A ferromagnet with one antiferromagnetic bond on a graph of five sites and seven bonds

For spins ½, Dᵢⱼ = 1/4 − Sᵢ·Sⱼ projects a pair on its singlet. Up to which K is the polarized state, of energy 0, a ground state?
  (a) H = 3D₁₂ + D₁₃ + 4D₂₃ + 3D₂₅ + D₃₄ + D₃₅ − K·D₂₄
  (b) H = 4D₁₂ + D₂₃ + 4D₂₄ + 4D₂₅ + 4D₃₄ + 4D₃₅ − K·D₁₃
  (c) H = 4D₁₂ + D₁₃ + 2D₂₄ + D₂₅ + D₃₄ + 4D₃₅ − K·D₂₃
  (d) H = D₁₂ + D₁₃ + 3D₂₃ + D₂₄ + D₂₅ + D₃₄ − K·D₃₅

Bounds are rounded outwards (lower ones down, upper ones up).

(a) By the octopus inequality of Caputo, Liggett and Richthammer, a star of positive couplings obeys Σᵢ JᵢDₖᵢ ≥ Σ JᵢJⱼDᵢⱼ/ΣJ, summed over the pairs of its ends, just as a star of conductances equals a mesh. Remove sites 1, 5 and 3 in turn:
  3D₁₂ + D₁₃ ≥ (3/4)D₂₃, making (19/4)D₂₃
  3D₂₅ + D₃₅ ≥ (3/4)D₂₃, making (11/2)D₂₃
  (11/2)D₂₃ + D₃₄ ≥ (11/13)D₂₄
So H ≥ (11/13 − K)D₂₄, whatever the number of flipped spins.

One flipped spin with amplitudes cᵢ has 2⟨ψ|Dᵢⱼ|ψ⟩ = (cᵢ − cⱼ)². Take the network's voltages, in reverse order: c₂ = 26, c₄ = 0,
  c₃ = (11c₂ + 2c₄)/13 = 22
  c₅ = (3c₂ + c₃)/4 = 25
  c₁ = (3c₂ + c₃)/4 = 25
Then 2⟨ψ|H|ψ⟩ = 3·1² + 3² + 4·4² + 3·1² + 22² + 3² − 26²K = 572 − 676K. The threshold is exactly K = 11/13 ≈ 0.8462.

Subtracting the mean of c leaves this unchanged, and makes the squared norm 2410 − 98²/5 = 2446/5. At K = 1, then, the ground-state energy is at least 11/13 − 1 = −2/13 ≥ −0.1539 and at most (572 − 676)/(2·(2446/5)) = −130/1223 ≤ −0.1062. Numerically (uncertified) it is −0.107.

(b) Remove sites 4, 5 and 2 in turn:
  4D₂₄ + 4D₃₄ ≥ 2D₂₃, making 3D₂₃
  4D₂₅ + 4D₃₅ ≥ 2D₂₃, making 5D₂₃
  4D₁₂ + 5D₂₃ ≥ (20/9)D₁₃
So H ≥ (20/9 − K)D₁₃.

The voltages are c₁ = 9, c₃ = 0,
  c₂ = (4c₁ + 5c₃)/9 = 4
  c₅ = (c₂ + c₃)/2 = 2
  c₄ = (c₂ + c₃)/2 = 2
Then 2⟨ψ|H|ψ⟩ = 4·5² + 4² + 4·2² + 4·2² + 4·2² + 4·2² − 9²K = 180 − 81K. The threshold is exactly K = 20/9 ≈ 2.2222.

The squared norm becomes 105 − 17²/5 = 236/5. At K = 3, then, the ground-state energy is at least 20/9 − 3 = −7/9 ≥ −0.7778 and at most (180 − 243)/(2·(236/5)) = −315/472 ≤ −0.6673. Numerically it is −0.677.

(c) Remove sites 1, 4 and 5 in turn:
  4D₁₂ + D₁₃ ≥ (4/5)D₂₃
  2D₂₄ + D₃₄ ≥ (2/3)D₂₃, making (22/15)D₂₃
  D₂₅ + 4D₃₅ ≥ (4/5)D₂₃, making (34/15)D₂₃
So H ≥ (34/15 − K)D₂₃.

The voltages are c₂ = 15, c₃ = 0,
  c₅ = (c₂ + 4c₃)/5 = 3
  c₄ = (2c₂ + c₃)/3 = 10
  c₁ = (4c₂ + c₃)/5 = 12
Then 2⟨ψ|H|ψ⟩ = 4·3² + 12² + 2·5² + 12² + 10² + 4·3² − 15²K = 510 − 225K. The threshold is exactly K = 34/15 ≈ 2.2667.

The squared norm becomes 478 − 40²/5 = 158. At K = 3, then, the ground-state energy is at least 34/15 − 3 = −11/15 ≥ −0.7334 and at most (510 − 675)/(2·158) = −165/316 ≤ −0.5221. Numerically it is −0.632.

(d) Remove sites 1, 4 and 2 in turn:
  D₁₂ + D₁₃ ≥ (1/2)D₂₃, making (7/2)D₂₃
  D₂₄ + D₃₄ ≥ (1/2)D₂₃, making 4D₂₃
  4D₂₃ + D₂₅ ≥ (4/5)D₃₅
So H ≥ (4/5 − K)D₃₅.

The voltages are c₃ = 10, c₅ = 0,
  c₂ = (4c₃ + c₅)/5 = 8
  c₄ = (c₂ + c₃)/2 = 9
  c₁ = (c₂ + c₃)/2 = 9
Then 2⟨ψ|H|ψ⟩ = 1² + 1² + 3·2² + 1² + 8² + 1² − 10²K = 80 − 100K. The threshold is exactly K = 4/5 = 0.8.

The squared norm becomes 326 − 36²/5 = 334/5. At K = 1, then, the ground-state energy is at least 4/5 − 1 = −1/5 = −0.2 and at most (80 − 100)/(2·(334/5)) = −25/167 ≤ −0.1497. Numerically it is −0.153.